Ground state of a quantum graph with one independent loop and three Dirichlet ends

The wires are CF, FG, HI, DO of length 2; AB, BC, FH, AO, BO of length 3; AD, CE, DF, HJ, HK of length 6. On each, the Hamiltonian is −d²/dx². At an end marked O, ψ = 0. At the vertices A to K, ψ is continuous and its outgoing slopes add up to zero. Bound the lowest level λ₁.

Bounds are rounded outwards (lower ones down, upper ones up), and the tabulated energies are rounded up. Gaps come from the printed bounds.

The total length is 53, and cutting CE, FG, FH, HI, HJ or HK would isolate a part from O, so rearrangement onto an interval with one free end gives λ₁ ≥ π²/11236 ≥ 0.000878.

The torsion function w solves −w″ = 1. Its vertex values, named after the vertices, obey Σ(own − neighbour's)/ℓ = Σℓ/2, summed over a vertex's wires, of lengths ℓ:

5A − 2B − D = 36
−2A + 6B − 2C = 27
−2B + 6C − E − 3F = 33
−A + 5D − F = 42
−C + E = 18
−3C − D + 9F − 3G − 2H = 39
−F + G = 2
−2F + 7H − 3I − J − K = 51
−H + I = 2
−H + J = 18
−H + K = 18

So (A, B, C, D, E, F, G, H, I, J, K) = (10064, 14431, 29422, 11306, 34498, 34622, 35186, 47735, 48299, 52811, 52811)/282.

wire | ℓ | w, with x from the first end | maximum | ∫w | ∫w²
AB | 3 | 5032/141 + 2818x/423 − x²/2 | 51.17 at B | 132.54 | 5916.1
AD | 6 | 5032/141 + 351x/94 − x²/2 | 42.66 at x = 351/94 | 11531/47 | 10052.5
BC | 3 | 14431/282 + 2710x/141 − x²/2 | 313/3 at C | 11069/47 | 19195.2
CE | 6 | 313/3 + 6x − x²/2 | 367/3 at E | 698 | 81373.5
CF | 2 | 313/3 + 1441x/141 − x²/2 | 122.8 at F | 227.77 | 25997.0
DF | 6 | 5653/141 + 2366x/141 − x²/2 | 122.8 at F | 23810/47 | 46202.1
FG | 2 | 17311/141 + 2x − x²/2 | 124.8 at G | 11666/47 | 30805.5
FH | 3 | 17311/141 + 17x − x²/2 | 169.3 at H | 20695/47 | 65167.9
HI | 2 | 47735/282 + 2x − x²/2 | 171.3 at I | 16037/47 | 58213.8
HJ | 6 | 47735/282 + 6x − x²/2 | 187.3 at J | 51119/47 | 197332.3
HK | 6 | 47735/282 + 6x − x²/2 | 187.3 at K | 51119/47 | 197332.3
AO | 3 | 5032/141 − 8795x/846 − x²/2 | 35.69 at A | 55.78 | 1356.0
BO | 3 | 14431/282 − 6581x/423 − x²/2 | 51.17 at B | 79.01 | 2735.9
DO | 2 | 5653/141 − 5371x/282 − x²/2 | 40.09 at D | 40.76 | 1098.6

For a positive function, the least value of −w″/w is a lower bound (Barta), so λ₁ ≥ 1/max w ≥ 0.005339. As a trial state, w gives λ₁ ≤ ∫w/∫w² ≈ 5426.3/742779, at most 0.007306.

A bound on λ₂ comes from the trace of the Green function. Between vertices it is the inverse R of the conductance matrix, and 141R has the lower triangle

A: 224
B: 106 239
C: 94 188 470
D: 62 52 94 206
E: 94 188 470 94 1316
F: 86 154 376 122 376 524
G: 86 154 376 122 376 524 806
H: 86 154 376 122 376 524 524 947
I: 86 154 376 122 376 524 524 947 1229
J: 86 154 376 122 376 524 524 947 947 1793
K: 86 154 376 122 376 524 524 947 947 947 1793

Setting ψ = 0 at all vertices lowers no level, and reduces Σ1/λₙ by T = Σℓ(Rᵤᵤ + Rᵤᵥ + Rᵥᵥ)/3 = (1707 + 2952 + 2691 + 13536 + 2740 + 5112 + 3708 + 5985 + 6246 + 22122 + 22122 + 672 + 717 + 412)/423 = 90722/423. It leaves the lowest levels π²/36 and π²/36. So 1/λ₁ ≤ T + 36/π², or λ₁ ≥ 0.004584, and 1/λ₂ ≤ T + 72/π² − 1/0.007306, or λ₂ ≥ 0.0117.

With more digits, the energy of w is 5426.335/742778.6 ≈ 0.00730545, and its variance is 53/742778.6 − 0.00730545² ≈ 1.7984×10⁻⁵. Temple's bound is 0.00730545 − 1.7984×10⁻⁵/(0.0117 − 0.00730545), so λ₁ ≥ 0.003213, no better than Barta's 0.005339. Each further step solves −v″ = w and replaces w by v. The table gives its energy and variance, and Temple's bound both with λ₂ ≥ 0.0117 and with λ₂ ≥ 0.0321, which an exact count of levels proves.

step | upper | variance | lower, with 0.0117 | with 0.0321 | smaller gap/upper | time so far
1 | 0.007306 | 1.7984×10⁻⁵ | 0.003213 | 0.006580 | 9.9% | <1 ms
2 | 0.0070001 | 2.93×10⁻⁷ | 0.006937 | 0.006988 | 0.17% | 3 ms
3 | 0.006990763 | 1.095×10⁻⁸ | 0.00698843 | 0.00699032 | 0.0063% | 5 ms
4 | 0.0069903632 | 4.92×10⁻¹⁰ | 0.006990258 | 0.006990343 | 0.00029% | 7 ms